A wire network of six cells at flux 2/5 per square

· 1 2 · ·
· 2 2 2 3
2 2 2 2 ·
4 5 5 6 6

Equal digits mark the unit squares of one cell, and thin wires follow the cells' outlines. With f = 2/5 flux quanta per square, bound the lowest eigenvalue λ of (−i d/ds − a)², where a is the vector potential along a wire and junctions are Kirchhoff. In a superconductor, λ sets the Little–Parks shift of Tc.

Bounds are rounded outwards (lower ones down, upper ones up). Percentages come from the printed bounds.

From the picture's lower left corner, the junctions are at A(2, 4), B(1, 3), C(4, 3), D(4, 2), E(0, 1), F(1, 1), G(3, 1), H(4, 1), I(1, 0), J(3, 0). A ring of length P whose flux is δ from an integer costs at least (2πδ/P)². Share out each wire's kinetic energy among rings:

cells enclosed | wires | P | flux | level | share | share×level ≥
1 | AB AB′ | 4 | 2/5 | π²/25 | 1/6 | 0.0657
3 | CD CD′ | 4 | 2/5 | π²/25 | 1/6 | 0.0657
4 | EF EI FI | 4 | 2/5 | π²/25 | 1/6 | 0.0657
5 | FG FI GJ IJ | 6 | 4/5 | π²/225 | 1/6 | 0.0073
6 | GH GJ HJ | 6 | 4/5 | π²/225 | 1/3 | 0.0146
1, 2 | AB′ AC BE CD DH EF FG GH | 14 | 18/5 | 4π²/1225 | 1/2 | 0.0161
4, 5 | EF EI FG GJ IJ | 8 | 6/5 | π²/400 | 1/6 | 0.0041
5, 6 | FG FI GH HJ IJ | 10 | 8/5 | 4π²/625 | 1/6 | 0.0105
1, 2, 4, 5, 6 | AB′ AC BE CD DH EI HJ IJ | 18 | 28/5 | 4π²/2025 | 1/3 | 0.0064
2, 3, 4, 5, 6 | AB AC BE CD′ DH EI HJ IJ | 20 | 28/5 | π²/625 | 1/6 | 0.0026

No wire's shares may exceed 1 in all, and each wire collects share×level from every ring through it. The phase θ is for later.

wire | cells beside it | ℓ | θ = 2πf∫x dy | share used | cost per probability
AB | 1, 2 | 2 | −8π/5 | 1/3 | 0.0657 + 0.0026 = 0.0683
AB′ | 1 | 2 | −4π/5 | 1 | 0.0657 + 0.0161 + 0.0064 = 0.0882
AC | 2 | 3 | −12π/5 | 1 | 0.0161 + 0.0064 + 0.0026 = 0.0251
BE | 2 | 3 | −4π/5 | 1 | 0.0161 + 0.0064 + 0.0026 = 0.0251
CD | 2, 3 | 1 | −16π/5 | 1 | 0.0657 + 0.0161 + 0.0064 = 0.0882
CD′ | 3 | 3 | −4π | 1/3 | 0.0657 + 0.0026 = 0.0683
DH | 2 | 1 | −16π/5 | 1 | 0.0161 + 0.0064 + 0.0026 = 0.0251
EF | 2, 4 | 1 | 0 | 5/6 | 0.0657 + 0.0161 + 0.0041 = 0.0859
EI | 4 | 2 | 0 | 5/6 | 0.0657 + 0.0041 + 0.0064 + 0.0026 = 0.0788
FG | 2, 5 | 2 | 0 | 1 | 0.0073 + 0.0161 + 0.0041 + 0.0105 = 0.0380
FI | 4, 5 | 1 | −4π/5 | 1/2 | 0.0657 + 0.0073 + 0.0105 = 0.0835
GH | 2, 6 | 1 | 0 | 1 | 0.0146 + 0.0161 + 0.0105 = 0.0412
GJ | 5, 6 | 1 | −12π/5 | 2/3 | 0.0073 + 0.0146 + 0.0041 = 0.0260
HJ | 6 | 4 | −4π | 1 | 0.0146 + 0.0105 + 0.0064 + 0.0026 = 0.0341
IJ | 5 | 2 | 0 | 1 | 0.0073 + 0.0041 + 0.0105 + 0.0064 + 0.0026 = 0.0309

The cheapest wire bounds the whole, so λ ≥ 0.0251, set by AC, BE and DH. From above, London's trial state has constant modulus. If its phase winds (0, 4, 0, 0, 1, 1) times around the cells, its loop currents 2πj obey Kirchhoff's equations, with lengths as resistances and winding − flux as the source:

4j₁ − 2j₂ = −2/5
−2j₁ + 14j₂ − j₃ − j₄ − 2j₅ − j₆ = 4 − 16/5
−j₂ + 4j₃ = −2/5
−j₂ + 4j₄ − j₅ = −2/5
−2j₂ − j₄ + 6j₅ − j₆ = 1 − 4/5
−j₂ − j₅ + 6j₆ = 1 − 4/5

Thus j ≈ (−0.0782, 0.0435, −0.0891, −0.0784, 0.0427, 0.0477), and Σj×(right side) ≈ 0.1512. Times 4π², over the total length 29, this gives λ ≤ 0.2059. The windings (0, 3, 0, 0, 1, 1) give the next-lowest value, 0.2081.

Solving on each wire gives an exact count. The levels below k² number Σ⌊kℓ/π⌋ plus the negative pivots of the Hermitian matrix with diagonal Σ cot kℓ and off-diagonals −Σexp(iθ)/sin kℓ.

Here every kℓ is below π, so only the pivots count.

k | pivots, A to J | count
0.3582 | 2.84, 2.53, 3.24, 4.59, 3.84, 4.37, 5.96, 2.36, 3.27, 0.00095 | 0
0.3583 | 2.84, 2.52, 3.24, 4.59, 3.84, 4.37, 5.96, 2.36, 3.27, −0.0012 | 1

The count gives 0.128307 ≤ λ ≤ 0.128379. The rings reach 20% of that upper bound, and London's exceeds it by 60%.

The three methods at this and other fields:

flux f | rings' bound, best shares | λ | London's bound | windings
1/20 | 0.0161 | 0.0334 to 0.0335 | 0.0364 | (0, 1, 0, 0, 0, 0)
1/10 | 0.0169 | 0.0316 to 0.0317 | 0.0359 | (0, 1, 0, 0, 0, 0)
1/5 | 0.0280 | 0.0895 to 0.0896 | 0.144 | (0, 2, 0, 0, 0, 0)
3/10 | 0.0310 | 0.153 to 0.154 | 0.192 | (0, 2, 0, 0, 1, 1)
2/5 | 0.0268 | 0.128307 to 0.128379 | 0.206 | (0, 4, 0, 0, 1, 1)
1/2 | 0.0371 | 0.101 to 0.102 | 0.260 | (0, 4, 1, 1, 1, 1)